Temple's inequality by Wick ordering in two dimensions

(a) A particle in two dimensions has H = −∇² + V with V = x⁴/10 + x²y²/4 + y⁴/10 + x² + y² (ħ²/2m = 1). E₀ is its lowest energy. Enclose E₀ from the mean and variance of H in a Gaussian.
(b) As in (a), with V = x⁴/10 + x²y²/4 + y⁴/4 + x² + y².
(c) As in (a), with V = x⁴/10 + x²y²/4 + 2y⁴ + x² + y².

Bounds are rounded outwards (lower ones down, upper ones up), and energy variances are rounded up. Gaps and percentages come from the rounded numbers as printed.

(a) The ground state is unchanged by every reversal of coordinates that keeps V; let E₁ be the next such level. With V₀ = 16x²/9 + 16y²/9,
  V − V₀ = (1/10)(x² + 3y²/4 − 35/9)² + (7/160)(y² − 20/9)² + x²y²/10 − 140/81
V₀'s first such excited state is the one that grows as x² times its Gaussian, at 4/3 + 4/3 + 8/3 + 8/3 = 8, so E₁ ≥ 8 − 140/81 > 31/5 = ρ. If E₁ ≥ ρ, then (H − E₀)(H − ρ) ≥ 0, so a state of mean energy η < ρ and variance σ² gives Temple's bounds η − σ²/(ρ − η) ≤ E₀ ≤ η.

If a Gaussian φ² gives x the variance α, the Wick powers :x²: = x² − α, :x³: = x³ − 3αx and :x⁴: = x⁴ − 6αx² + 3α² are orthogonal, with ⟨(:xⁿ:)²⟩ = n!αⁿ. Mixed powers are their products. In them, the constant term of Hφ/φ is η and the rest gives σ².

Take φ = e^(−3x²/5 − 3y²/5), with variances (5/12, 5/12). Then
  Hφ/φ = x⁴/10 + x²y²/4 + y⁴/10 − 11x²/25 − 11y²/25 + 12/5
    = (1/10):x⁴: + (1/4):x²y²: + (1/10):y⁴: − (103/1200):x²: − (103/1200):y²: + 6281/2880
  σ² = (1/10)²(625/864) + (1/4)²(625/5184) + (1/10)²(625/864) + (103/1200)²(25/72) + (103/1200)²(25/72) ≤ 0.0272
with 28% of that from :x²y²:. So η = 6281/2880 and E₀ ≥ 6281/2880 − 0.0272/(31/5 − 6281/2880) > 2.1741.

So 2.1741 ≤ E₀ ≤ 2.1810, a gap of 0.32% of the zero-point energy. Numerically (uncertified) E₀ ≈ 2.17762. On the same scale the lower bound misses it by 0.16%, and the upper by 0.16%.

(b) With V₀ = 16x²/9 + 16y²/9,
  V − V₀ = (1/10)(x² + 5y²/4 − 35/9)² + (3/32)(y² + 28/27)² − 392/243
V₀'s first such excited state is the one that grows as x² times its Gaussian, at 4/3 + 4/3 + 8/3 + 8/3 = 8, so E₁ ≥ 8 − 392/243 > 63/10 = ρ.

Take φ = e^(−x²/2 − 3y²/4), with variances (1/2, 1/3). Then
  Hφ/φ = x⁴/10 + x²y²/4 + y⁴/4 − 5y²/4 + 5/2
    = (1/10):x⁴: + (1/4):x²y²: + (1/4):y⁴: + (23/60):x²: − (5/8):y²: + 137/60
  σ² = (1/10)²(3/2) + (1/4)²(1/9) + (1/4)²(8/27) + (23/60)²(1/2) + (5/8)²(2/9) ≤ 0.201
with 43% of that from :y²:. So η = 137/60 and E₀ ≥ 137/60 − 0.201/(63/10 − 137/60) > 2.2332.

Take φ = e^(−3x²/5 − 13y²/20), with variances (5/12, 5/13). Then
  Hφ/φ = x⁴/10 + x²y²/4 + y⁴/4 − 11x²/25 − 69y²/100 + 5/2
    = (1/10):x⁴: + (1/4):x²y²: + (1/4):y⁴: − (61/650):x²: − (139/15600):y²: + 36575/16224
  σ² = (1/10)²(625/864) + (1/4)²(625/6084) + (1/4)²(15000/28561) + (61/650)²(25/72) + (139/15600)²(50/169) ≤ 0.0496
with 66% of that from :y⁴:. So η = 36575/16224 and E₀ ≥ 36575/16224 − 0.0496/(63/10 − 36575/16224) > 2.2421.

So 2.2421 ≤ E₀ ≤ 2.2544, a gap of 0.55% of the zero-point energy. Numerically (uncertified) E₀ ≈ 2.24975. On the same scale the lower bounds 2.2332 and 2.2421 miss it by 0.74% and 0.34%, and the upper bounds 2.2834 and 2.2544 by 1.5% and 0.21%.

(c) With V₀ = 16x²/9 + 25y²/9,
  V − V₀ = (1/10)(x² + 5y²/4 − 35/9)² + (59/32)(y² − 116/531)² − 7648/4779
V₀'s first such excited state is the one that grows as x² times its Gaussian, at 4/3 + 5/3 + 8/3 + 8/3 = 25/3, so E₁ ≥ 25/3 − 7648/4779 > 67/10 = ρ.

Take φ = e^(−x²/2 − y²), with variances (1/2, 1/4). Then
  Hφ/φ = x⁴/10 + x²y²/4 + 2y⁴ − 3y² + 3
    = (1/10):x⁴: + (1/4):x²y²: + 2:y⁴: + (29/80):x²: + (1/8):y²: + 437/160
  σ² = (1/10)²(3/2) + (1/4)²(1/16) + 2²(3/32) + (29/80)²(1/2) + (1/8)²(1/8) ≤ 0.462
with 81% of that from :y⁴:. So η = 437/160 and E₀ ≥ 437/160 − 0.462/(67/10 − 437/160) > 2.614.

So 2.614 ≤ E₀ ≤ 2.732, a gap of 4.4% of the zero-point energy. Numerically (uncertified) E₀ ≈ 2.7008. On the same scale the lower bound misses it by 3.2%, and the upper by 1.2%.